Choosing moments to bound the energy of a five-site piece of the triangular lattice in the Hubbard model

The sites, with one orbital each, lie on a triangular grid:

 1   2   3
   4       5

The five nearest-neighbour bonds are 1–2–3, 1–4, 2–4 and 3–5. The Hamiltonian is H = −t Σ hᵢⱼ + U Σ nᵢ↑nᵢ↓, where hᵢⱼ = Σσ (c†ᵢσ cⱼσ + h.c.) hops along a bond. Here t = 1 and U = 3, so energies are in units of t.

E₀ is the lowest energy of this finite lattice model with five electrons. Which of 11 families of constraints raise a lower bound on it most cheaply?

Bounds are rounded outwards (lower ones down, upper ones up). Unless stated otherwise, gaps and percentages come from the printed numbers.

The one-electron levels are −2.214, −1, 0.539, 1 and 1.675, so five free electrons leave an open shell, with one in the orbital at 0.539, at a total of −5.89. With the interaction, the best determinant found gives E₀ ≤ −2.5642, and a numerical eigenvector of spin 1/2 over 100 determinants gives E₀ ≤ −3.0768. Their difference, 0.5126, serves as the correlation energy.

A ground state chosen with total Sᶻ = ½ makes the matrix ⟨A†B⟩ positive semidefinite for A, B in any list of operators, and has ⟨A†(Σnᵢ − 5)⟩ = ⟨A†(Sᶻ − ½)⟩ = 0, so the least ⟨H⟩ under these conditions is a lower bound. The first list has 1, cᵢσ, nᵢ, nᵢ↑nᵢ↓, cᵢ↑cᵢ↓, the spins Sᵢ and their adjoints. Averaging over the symmetry (1↔4) leaves 100 unknown moments, and the bound is −5.6337. No state has the optimal moments found. They make site 3 empty, single and double with probabilities p₀ = 0.000, p₁ = 1.000 and p₂ = 0.000, for which Cauchy–Schwarz limits √(⟨h₂₃⟩² + ⟨h₃₅⟩²) to √(8p₁)(√p₀ + √p₂) = 0.00, yet they have √(1.144² + 1.561²) = 1.94.

At site 2 the equations of motion are
  [c₂↑, H] = −c₁↑ − c₃↑ − c₄↑ + 3n₂↓c₂↑,
  [n₂↓c₂↑, H] = 3n₂↓c₂↑ − (n₂↓c₁↑ − S⁻₂c₁↓ + c†₁↓c₂↑c₂↓) − (n₂↓c₃↑ − S⁻₂c₃↓ + c†₃↓c₂↑c₂↓) − (n₂↓c₄↑ − S⁻₂c₄↓ + c†₄↓c₂↑c₂↓).
They suggest some of these 11 candidates, each taken together with adjoints, spin-rotated images and i ↔ j:
- Hubbard operators: nᵢ↓cᵢ↑ on the 5 sites
- bond hops: c†ᵢσ cⱼσ′ on the 5 bonds
- bond pairs: cᵢσ cⱼσ′ on the 5 bonds
- spin-dressed electrons: Sᶻᵢcⱼ↑ + S⁻ᵢcⱼ↓ on the 5 bonds
- charge-dressed electrons: nᵢcⱼ↑ on the 5 bonds
- spin-3/2 operators: S⁺ᵢcⱼ↓ on the 5 bonds
- distant charge dressings: nᵢcₖ↑ on the 3 pairs i, k two bonds apart
- distant pairs: cᵢσ cₖσ′ on the 3 pairs i, k two bonds apart
- three-site operators: the spin-½ parts of c†cc, one factor per site, on the 4 connected triples
- two-site density matrices: ρ ⪰ 0 on the 5 bonds
- stationarity conditions: ⟨[H, A†B]⟩ = 0, true of any eigenstate, for A and B of the form cᵢ↑ or nᵢ↓cᵢ↑

Each round tries every candidate left. The table gives the share of the remaining gap that it closes, and in brackets the moments that it adds. Of those that close at least 2% and a third of the round's largest share, the best per added moment is kept. A row ends when its family is kept. We stop after six rounds. Figures for sets whose bounds aren't printed use unrounded values.

candidate | round 1 | round 2 | round 3 | round 4 | round 5 | round 6
Hubbard operators | 85% (40) | 73% (18)
bond hops | 92% (134) | 85% (120) | 54% (120) | 25% (93) | 3% (85) | 1% (69)
bond pairs | 69% (64) | 50% (50) | 25% (50) | 12% (39) | 0.1% (35) | 0% (27)
spin-dressed electrons | <0.1% (103) | 32% (81) | 73% (112)
charge-dressed electrons | 65% (95) | 31% (73) | 23% (101) | 38% (137) | 41% (169)
spin-3/2 operators | <0.1% (138) | 11% (119) | 11% (150) | 55% (134)
distant charge dressings | 4% (46) | 6% (46) | 3% (54) | 5% (100) | 3% (120) | 34% (96)
distant pairs | 4% (29) | 8% (29) | 1% (21) | 1% (21) | 0% (21) | 0% (21)
three-site operators | 0% (254) | 18% (254) | 16% (318) | 59% (414) | 54% (457) | 84% (427)
two-site density matrices | 61% (22)
stationarity conditions | 0% (50) | 2% (43) | 7% (34) | 4% (34) | 4% (34) | 5% (31)

round | added | moments | largest block | seconds for the kept set | E₀ ≥ | gap/correlation energy
1 | two-site density matrices | 122 | 11 | 0.1 | −4.0831 | 196%
2 | Hubbard operators | 140 | 11 | 0.1 | −3.3481 | 53%
3 | spin-dressed electrons | 252 | 15 | 0.2 | −3.1495 | 14%
4 | spin-3/2 operators | 386 | 22 | 0.3 | −3.1093 | 6.3%
5 | charge-dressed electrons | 555 | 29 | 0.5 | −3.0960 | 3.7%
6 | distant charge dressings | 651 | 31 | 0.9 | −3.0894 | 2.5%

The spin-dressed electrons work together with the two-site density matrices: they raise the bound by under 0.001 in round 1, but by 0.318 in round 2. Once the Hubbard operators are in, the gain from bond hops falls from 0.854 to 0.148. Leaving one family out of the final set multiplies its gap by 1.01 (two-site density matrices), 9.8 (Hubbard operators), 11 (spin-dressed electrons), 3.0 (spin-3/2 operators), 2.5 (charge-dressed electrons) and 1.52 (distant charge dressings).

Here are some uncertified moments of the optima found, beside the symmetry-averaged trial state's. Some spin correlations are left out.

moment | round 1 | round 2 | round 6 | trial state
⟨n₁⟩ | 0.991 | 0.987 | 0.927 | 0.921
⟨n₂⟩ | 1.010 | 0.989 | 1.032 | 1.039
⟨n₃⟩ | 1.012 | 1.032 | 1.069 | 1.073
⟨n₅⟩ | 0.996 | 1.006 | 1.044 | 1.046
⟨n₁↑n₁↓⟩ | 0.077 | 0.090 | 0.092 | 0.092
⟨n₂↑n₂↓⟩ | 0.090 | 0.119 | 0.145 | 0.149
⟨n₃↑n₃↓⟩ | 0.085 | 0.151 | 0.180 | 0.183
⟨n₅↑n₅↓⟩ | 0.074 | 0.072 | 0.110 | 0.110
⟨h₁₂⟩ | 0.837 | 0.742 | 0.577 | 0.549
⟨h₁₄⟩ | 0.960 | 1.097 | 1.456 | 1.519
⟨h₂₃⟩ | 1.395 | 1.182 | 1.165 | 1.167
⟨h₃₅⟩ | 1.262 | 1.151 | 1.166 | 1.170
⟨S₁·S₂⟩ | – | – | −0.035 | −0.021
⟨S₁·S₄⟩ | – | – | −0.469 | −0.493
⟨S₂·S₃⟩ | – | – | −0.294 | −0.293
⟨S₃·S₅⟩ | – | – | −0.328 | −0.330

The mean occupations per one-electron orbital, each rounded on its own, are:

level | round 1 | round 2 | round 6 | trial state
−2.214 | 1.952 | 1.913 | 1.885 | 1.883
−1.000 | 1.871 | 1.730 | 1.775 | 1.780
0.539 | 0.638 | 0.814 | 0.969 | 0.999
1.000 | 0.511 | 0.438 | 0.199 | 0.162
1.675 | 0.027 | 0.105 | 0.171 | 0.176

With the multipliers checked in interval arithmetic, the families kept give −3.0894 ≤ E₀ ≤ −3.0768. For other values of U, here is the bracket with the first list and Hubbard operators, and the share of it that one more family closes.

U | −8 | −2 | 1 | 2 | 4 | 8 | 16
E₀ ≤ | −19.083 | −8.637 | −4.747 | −3.804 | −2.537 | −1.428 | −0.740
E₀ ≥ | −19.889 | −8.817 | −4.807 | −4.027 | −3.038 | −1.940 | −1.068
bond hops | 40% | 58% | 68% | 67% | 56% | 48% | 44%
bond pairs | 0% | 0% | 1% | 19% | 26% | 28% | 30%
spin-dressed electrons | 46% | 48% | 79% | 81% | 78% | 79% | 82%
charge-dressed electrons | 58% | 62% | 57% | 38% | 27% | 21% | 15%
spin-3/2 operators | 34% | 22% | 19% | 12% | 6% | 3% | 2%
distant charge dressings | 13% | 17% | 10% | 4% | 2% | 0.5% | <0.1%
distant pairs | 0% | 0% | 0% | 0% | 0% | 0% | 0%
three-site operators | 10% | 35% | 31% | 22% | 13% | 8% | 3%
two-site density matrices | 64% | 59% | 40% | 36% | 31% | 32% | 33%
stationarity conditions | 4% | 8% | 7% | 1% | 0.4% | 1% | 2%